The mixture A₄B₄ in a one-dimensional trap, with contact forces

Four bosons A of mass 2 and four bosons B of mass 1 move in ℝ, each with p²/2m + ½mx² (ħ = ω = 1). A pair at distance r has V = 0.25δ(r) for AA, V = 0.25δ(r) for AB and V = 0 for BB. E is the ground-state energy.

Bounds, including those on the pairs' levels, are rounded outwards (lower ones down, upper ones up). The gap and its percentage come from the printed numbers.

The total mass is 8 + 4 = 12. Post's identity makes H − 1/2 a sum of pair terms ½wp² + ½kr² + V, with k = mm′/12 and w = (m + m′)²/(12mm′). For gδ(r) the lowest level is η√(wk), where 2Γ(¾ − η/2)/Γ(¼ − η/2) = −γ and γ = g/(w³k)^¼.
pair | number | k | w | √(wk) | γ | η | level ≥
AA | 6 | 1/3 | 1/3 | 0.33333 | 0.7500 | 0.82053 | 0.2735
AB | 16 | 1/6 | 3/8 | 0.2500 | 0.8165 | 0.8411 | 0.2102
BB | 6 | 1/12 | 1/3 | 0.1667 | 0 | 0.5000 | 0.0833
So E ≥ 0.5 + 6 × 0.2735 + 16 × 0.2102 + 6 × 0.0833 = 6.0040.

The internal kinetic energy of A₄ and B₄ can be reshared, since any normalized mix of pᵢ − P/N, pⱼ − P′/N′ and two species' relative momentum is conjugate to r, with P and P′ their total momenta. A share s from N bosons of total mass M gives like pairs w = 4s/M, and n unlike pairs √w = Σ√(s(N − 1)²/Mn) + √((M + M′)²/12MM′n). A gives 0.66 (was 2/3) to AA and 0.34 (was 1/3) to AB; B gives 0.64 (was 2/3) to AB and 0.36 (was 1/3) to BB (10 ms to optimize).
pair | w, rounded down | √(wk) | γ | η | level ≥
AA | 0.66 × 1/2 ≥ 0.33000 | 0.3317 | 0.7557 | 0.8223 | 0.2727
AB | [√(0.34 × 9/128) + √(0.64 × 9/64) + √(3/128)]² ≥ 0.36931 | 0.2481 | 0.8259 | 0.8439 | 0.2093
BB | 0.36 × 1 ≥ 0.36000 | 0.1732 | 0 | 0.5000 | 0.0866
Now E ≥ 0.5 + 6 × 0.2727 + 16 × 0.2093 + 6 × 0.0866 = 6.0046.

From above take exp(−½Σar²), with a = 0.24 for AA, 0.11 for AB and 0.088 for BB. A pair has ⟨r²⟩ = (1/2)R and ⟨δ⟩ = 1/√(πR), where R is its resistance in a network of conductances a. Modes within A have stiffness 4 × 0.24 + 4 × 0.11 = 1.4 and within B have stiffness 4 × 0.11 + 4 × 0.088 = 0.792. Energies are rounded up.
pair | R | (1/4)a(1/m + 1/m′) | (1/4)kR | ⟨V⟩ | all such pairs
AA | 2/1.4 ≈ 1.4286 | 0.0600 | 0.1191 | 0.1181 | 1.7832
AB | (3/4)/1.4 + (3/4)/0.792 + 1/1.760 ≈ 2.051 | 0.0413 | 0.0855 | 0.0985 | 3.6048
BB | 2/0.792 ≈ 2.525 | 0.0440 | 0.0527 | 0 | 0.5802
With the centre of mass, E ≤ 6.4682.

So 6.0046 ≤ E ≤ 6.4682. The gap 0.4636 is 20% of the trial state's Σ|⟨V⟩| = 2.28, and resharing gained little. Gaussians of the unrounded widths overshoot the reshared levels by totals of 0.1335 for AA, 0.3155 for AB and 0.0104 for BB, leaving 0.0042 for the trial state's extra kinetic energy and rounding.

Changing only AB gives:
V for AB | A's share to AB | Post | reshared | upper
−0.25δ(r) | 0.62 | 2.084 | 2.317 | 2.877
0.125δ(r) | 0.32 | 5.428 | 5.431 | 5.657
0.5δ(r) | 0.43 | 6.751 | 6.766 | 7.951